Stark shift of thiirane at 20 kV/cm

Treat thiirane (SMILES C1CS1) as a rigid rotor with principal axes a, b and c, ignoring nuclear spin. Its calculated dipole (B3LYP/def2-SVPD) is 1.94 D along the a axis. With no angular momentum about the field, a state is a function of the field's direction n = (x, y, z) in the frame (a, b, c). In GHz, with its rounded rotational constants, a coupling of 0.5034 per D·kV/cm and L = −i n×∇ on the unit sphere,

H = 21.9 L_x² + 10.6 L_y² + 7.94 L_z² − 19.5x.

Bound its lowest eigenvalue E, and how well 20 kV/cm orients the dipole. All claims are about this model, not about experiment.

Bounds, including derived ones and any figure marked "at least", are rounded outwards (lower ones down, upper ones up). Gaps and percentages come from the printed bounds.

The field term alone gives E ≥ −19.5. To use the kinetic energy, take Barta's bound E ≥ min Hψ/ψ with ψ = exp(k·n). The linear part of this local energy is (18.54k_x − 19.5)x, when k_y = k_z = 0, and the rest is −21.9(n×k)_x² − 10.6(n×k)_y² − 7.94(n×k)_z². Cancelling the linear part, with k ≈ (1.05, 0, 0), proves E ≥ −11.73. The better choice k = (0.7, 0, 0) has

Hψ/ψ ≈ −6.522x − 3.891y² − 5.194z².

Add 5.2(x² + y² + z² − 1), which is zero, and complete the squares:

5.2(x − 0.6271)² + 1.309y² + 0.006z² − 7.245.

Done in exact fractions, this gives E ≥ −7.25.

From above, k = (0.87, 0, 0) has |⟨n⟩| = coth 2|k| − 1/(2|k|) = 0.488861, with |k| = 0.870000, and energy (0.488861/0.870000)(9.27·0.87² − 19.5·0.87). Hence E ≤ −5.590.

For a convergent ladder, keep the spherical harmonics up to J, and within the rest replace the field term by its minimum, −19.5. That lowers H and leaves only shell J + 1 coupled; higher shells lie above 7.94(J + 2)(J + 3) − 19.5. At J = 0 the coupled levels solve E = −19.5²/[3(−0.96 − E)], the rest of shell 1 lies at 10.34 and 13.00, and the bound is the least of all these.

J | lower | Ritz (upper) | gap/|E| | time
0 | −12 | 0 | 213% | 8 ms
1 | −5.79 | −5.31 | 8.5% | 7 ms
2 | −5.6364 | −5.6307 | 0.10% | 8 ms
3 | −5.635456 | −5.635431 | 0.00044% | 6 ms
4 | −5.6354527 | −5.6354526 | 1.8×10⁻⁶% | 6 ms

So the exponentials miss E by 29% from below and 0.81% from above, and the ladder passes them at J = 1 and J = 2. Second-order perturbation theory, −(19.5²/18.54)/3 = −6.84, is too low by at least 1.2. Harmonic libration about the field, with quanta 17.60 and 20.33, gives half their sum less 19.5, or −0.535, too high by at least 5.1.

E is concave in the field, and its slope against the relative field is −19.5⟨cos⟩, for the angle between dipole and field. At 19.8 and 20.2 kV/cm it is at least −5.53929 and −5.73213, against at most −5.63545 midway. So (−5.53929 + 5.63545)/0.01 ≤ 19.5⟨cos⟩ ≤ (−5.63545 + 5.73213)/0.01, and for thiirane ⟨cos⟩ lies in [0.4931, 0.4958]. The next eigenvalue of this H, 18.54 above E without a field, lies in [21.38306, 21.38307] by the last row's matrices, which is 27.0185 to 27.0186 above it.

Gaps and ratios use the printed bounds unless stated. Intermediate decimals and uncertified values are each rounded from full precision. The comparisons with E use the table's best bounds, which are tighter than the worked exponentials'.